Anticommutation bounds for the Kitaev model in a field on a trivalent cage of 2 triangles, 2 quadrilaterals, 2 pentagons and 2 hexagons

With Pauli matrices X, Y, Z on 12 sites, H is the sum of
−3XᵢXⱼ on i–j = 1–3, 2–10, 4–11, 5–6, 7–12, 8–9
−3YᵢYⱼ on i–j = 1–2, 3–4, 5–8, 6–7, 9–10, 11–12
−2ZᵢZⱼ on i–j = 1–9, 2–3, 4–5, 6–12, 7–8, 10–11
−2Zᵢ on every site
Bound its lowest eigenvalue E₀.

Bounds, including those on the stars' eigenvalues, are rounded outwards (lower ones down, upper ones up). Percentages come from the printed bounds.

The 30 terms alone give E₀ ≥ −12×3 − 18×2 = −72. If strings P anticommute in pairs, (Σ cP)² = Σ c². Split H into such groups, and add up their minima:
  −3X₁X₃ − 3Y₁Y₂ − 2Z₁Z₉ ≥ −√22
  −3X₂X₁₀ − 3Y₉Y₁₀ − 2Z₁₀Z₁₁ ≥ −√22
  −3X₄X₁₁ − 3Y₃Y₄ − 2Z₄Z₅ ≥ −√22
  −3X₅X₆ − 3Y₆Y₇ − 2Z₆Z₁₂ ≥ −√22
  −3X₇X₁₂ − 3Y₁₁Y₁₂ − 2Z₁₂ ≥ −√22
  −3X₈X₉ − 3Y₅Y₈ − 2Z₇Z₈ ≥ −√22
  the 12 terms left, one by one, ≥ −24
So E₀ ≥ −6×√22 − 12×2 ≥ −52.143.

Halving some terms between two groups does better:
  −1.5X₁X₃ − 1.5Y₁Y₂ − 2Z₁ ≥ −√8.5
  −1.5X₁X₃ − 1.5Y₃Y₄ − 2Z₂Z₃ ≥ −√8.5
  −1.5X₂X₁₀ − 1.5Y₁Y₂ − 2Z₂ ≥ −√8.5
  −1.5X₂X₁₀ − 1.5Y₉Y₁₀ − 2Z₁₀Z₁₁ ≥ −√8.5
  −1.5X₄X₁₁ − 1.5Y₃Y₄ − 2Z₄ ≥ −√8.5
  −1.5X₄X₁₁ − 1.5Y₁₁Y₁₂ − 2Z₁₁ ≥ −√8.5
  −1.5X₅X₆ − 1.5Y₅Y₈ − 2Z₄Z₅ ≥ −√8.5
  −1.5X₅X₆ − 1.5Y₆Y₇ − 2Z₆ ≥ −√8.5
  −1.5X₇X₁₂ − 1.5Y₆Y₇ − 2Z₇Z₈ ≥ −√8.5
  −1.5X₇X₁₂ − 1.5Y₁₁Y₁₂ − 2Z₆Z₁₂ ≥ −√8.5
  −1.5X₈X₉ − 1.5Y₅Y₈ − 2Z₈ ≥ −√8.5
  −1.5X₈X₉ − 1.5Y₉Y₁₀ − 2Z₁Z₉ ≥ −√8.5
  the 6 terms left, one by one, ≥ −12
So E₀ ≥ −12×√8.5 − 6×2 ≥ −46.986.

Or split H into stars, each with the field on a site and half of each of its bonds. Their lowest eigenvalues are at least −3.675 for {1…12}, so E₀ ≥ −44.1.

From above, take a stabilizer state with Z₁ = Z₂ = Z₃ = Z₄ = Z₅ = Z₆ = Z₇ = Z₈ = Z₉ = Z₁₀ = Z₁₁ = Z₁₂ = +1. Then Z₁Z₉ = Z₁·Z₉ = +1, Z₂Z₃ = Z₂·Z₃ = +1, Z₄Z₅ = Z₄·Z₅ = +1, Z₆Z₁₂ = Z₆·Z₁₂ = +1, Z₇Z₈ = Z₇·Z₈ = +1 and Z₁₀Z₁₁ = Z₁₀·Z₁₁ = +1. The other 12 terms average 0, as each anticommutes with one of these (X₁X₃ with Z₁, X₂X₁₀ with Z₂, X₄X₁₁ with Z₄, X₅X₆ with Z₅, X₇X₁₂ with Z₇, X₈X₉ with Z₈, Y₁Y₂ with Z₁, Y₃Y₄ with Z₃, …). So E₀ ≤ −18×2 = −36.

A Lanczos vector on 4096 states certifies E₀ ≤ −42.35278. Relative to that upper bound, the groups are 11% off, the stars 4.1% and the stabilizer state 15%. A moment bound minimizes ⟨H⟩ requiring only ⟨O†O⟩ ≥ 0, for O in the span of 1 and:
  the 36 single Paulis (114 moments after symmetry): E₀ ≥ −48.501, 15% off
  the 30 terms, knowing only which anticommute (Lovász): E₀ ≥ −44.091, 4.1% off
  the terms, with their true products (202 moments): E₀ ≥ −42.888, 1.3% off
  + all strings on a site or bond (1873 moments, 2 s): E₀ ≥ −42.403, 0.12% off
  + products of touching terms (2490 moments, 4 s): E₀ ≥ −42.370, 0.041% off

Uncertified means of each type of term:
term | Lovász | last relaxation | a ground state
XX | 0.408 | 0.335 | 0.332
YY | 0.408 | 0.335 | 0.333
ZZ | 0.816 | 0.777 | 0.777
Z | 0.816 | 0.875 | 0.877